The hyperfine ground state of a manganese ion with 21 nuclei

A spin 3/2, S₁, has H = Σ A S₁·I (model values, MHz) with 6 × ¹⁹F (I = 1/2, A = 12), 6 × ¹⁹F (I = 1/2, A = 10), 2 × ¹⁹F (I = 1/2, A = 8), 2 × ³⁵Cl (I = 3/2, A = 6), 4 × ¹H (I = 1/2, A = 4) and 1 × ⁵⁵Mn (I = 5/2, A = −50). Bound the lowest energy E₀.

Bounds are rounded outwards (lower ones down, upper ones up), term by term in the sums for δ. Errors come from the printed bounds.

E₀ is at least the sum of the minima of H's parts, and for spins a ≤ b a dot product lies between −a(b+1) and ab. Nucleus by nucleus, E₀ ≥ −6×12×(1/2)×(3/2 + 1) − 6×10×(1/2)×(3/2 + 1) − 2×8×(1/2)×(3/2 + 1) − 2×6×(3/2)×(3/2 + 1) − 4×4×(1/2)×(3/2 + 1) − 50×(3/2)×(5/2) = −437.5.

Call the groups' total spins S₂ to S₇. A star of bonds has no sign problem, so by Perron–Frobenius the ground state has each at its largest size, K = 6×1/2 = 3 for S₂, 6×1/2 = 3 for S₃, 2×1/2 = 1 for S₄, 2×3/2 = 3 for S₅, 4×1/2 = 2 for S₆ and 5/2 for S₇. Lieb–Mattis gives its total spin, S = |3 + 3 + 1 + 3 + 2 − 5/2 − 3/2| = 8. The collinear state gives E₀ ≤ −(3/2)×(12×3 + 10×3 + 8×1 + 6×3 + 4×2 + 50×5/2) = −337.5, and group by group E₀ ≥ −12×(3/2)×(3 + 1) − 10×(3/2)×(3 + 1) − 8×1×(3/2 + 1) − 6×(3/2)×(3 + 1) − 4×(3/2)×(2 + 1) − 50×(3/2)×(5/2) = −393.5.

Slice the couplings into nested layers, each with one coupling to a sum of spins S(…):
  2 S₁·S₂ ≥ −2×(3/2)×(3 + 1) = −12
  2 S₁·S(2,3) ≥ −2×(3/2)×(6 + 1) = −21
  2 S₁·S(2,3,4) ≥ −2×(3/2)×(7 + 1) = −24
  2 S₁·S(2,3,4,5) ≥ −2×(3/2)×(10 + 1) = −33
  4 S₁·S(2…6) ≥ −4×(3/2)×(12 + 1) = −78
  −50 S₁·S₇ ≥ −50×(3/2)×(5/2) = −187.5
So E₀ ≥ −355.5.

The negative couplings give at least −187.5, and the positive ones can be treated better. Split S₁ into 3 spins 1/2, and minimize each alone. For spin 1/2 and A > 0 the ground state has every group up and the central spin down, mixed with single flip-flops. Its energy is −ΣAK/2 − δ, where the secular equation reads δ = Σ A²K/(2ΣAK + 2δ − A). Here 2ΣAK = 200 and A²K = 12²×3 = 432, 10²×3 = 300, 8²×1 = 64, 6²×3 = 108, 4²×2 = 32. The right side falls with δ, so upper and lower bounds alternate, starting from half the largest A:
  δ ≤ 6 gives δ ≥ 432/200 + 300/202 + 64/204 + 108/206 + 32/208 ≥ 2.16 + 1.485 + 0.313 + 0.524 + 0.153 = 4.635
  δ ≥ 4.635 gives δ ≤ 432/197.27 + 300/199.27 + 64/201.27 + 108/203.27 + 32/205.27 ≤ 2.19 + 1.506 + 0.318 + 0.532 + 0.156 = 4.702
  δ ≤ 4.702 gives δ ≥ 432/197.404 + 300/199.404 + 64/201.404 + 108/203.404 + 32/205.404 ≥ 2.1884 + 1.5044 + 0.3177 + 0.5309 + 0.1557 = 4.6971
  δ ≥ 4.6971 gives δ ≤ 432/197.3942 + 300/199.3942 + 64/201.3942 + 108/203.3942 + 32/205.3942 ≤ 2.1886 + 1.5046 + 0.3178 + 0.531 + 0.1558 = 4.6978
So E₀ ≥ −187.5 − 3×(200/4 + 4.6978) = −351.5934.

From above, couple spins of sizes a and b to c (a ⊗ b → c), step by step. In a coupled state Sᵢ acts as gᵢS(X) (projection theorem), with g = 1 at first. Joining X to Y adds the energy G times the product S(X)·S(Y), where G = Σ A gᵢgⱼ over the bonds between them:
  Align S(1,7) to 4: g = 3/8 for spin 3/2 and 5/8 for spin 5/2, inner bonds −50×3.75 = −187.5.
  Align S(2…6) to 12: g = 1/12 for spin 1, 1/6 for spin 2 and 1/4 for spin 3.
  S(1,7) with S(2…6), 4 ⊗ 12 → 8: product (72 − 20 − 156)/2 = −52, G = 12×(1/4)×(3/8) + 10×(1/4)×(3/8) + 8×(1/12)×(3/8) + 6×(1/4)×(3/8) + 4×(1/6)×(3/8) = 3.125, energy −162.5.
So E₀ ≤ −187.5 − 162.5 = −350, with S = 8.

Diagonalizing 2206 states certifies −351.22 ≤ E₀ ≤ −351.21 MHz. Measured from the upper end, and relative to the 13.71 that it gains below the collinear state, the errors are 629% for nuclei, 308% for groups, 31% for layers, 2.8% for δ and 8.8% for the coupled state. At total Sᶻ = 8, ⟨Sᶻ⟩ ≈ −1.317 for S₁, 2.812 for S₂, 2.848 for S₃, 0.962 for S₄, 2.923 for S₅, 1.973 for S₆ and −2.201 for S₇.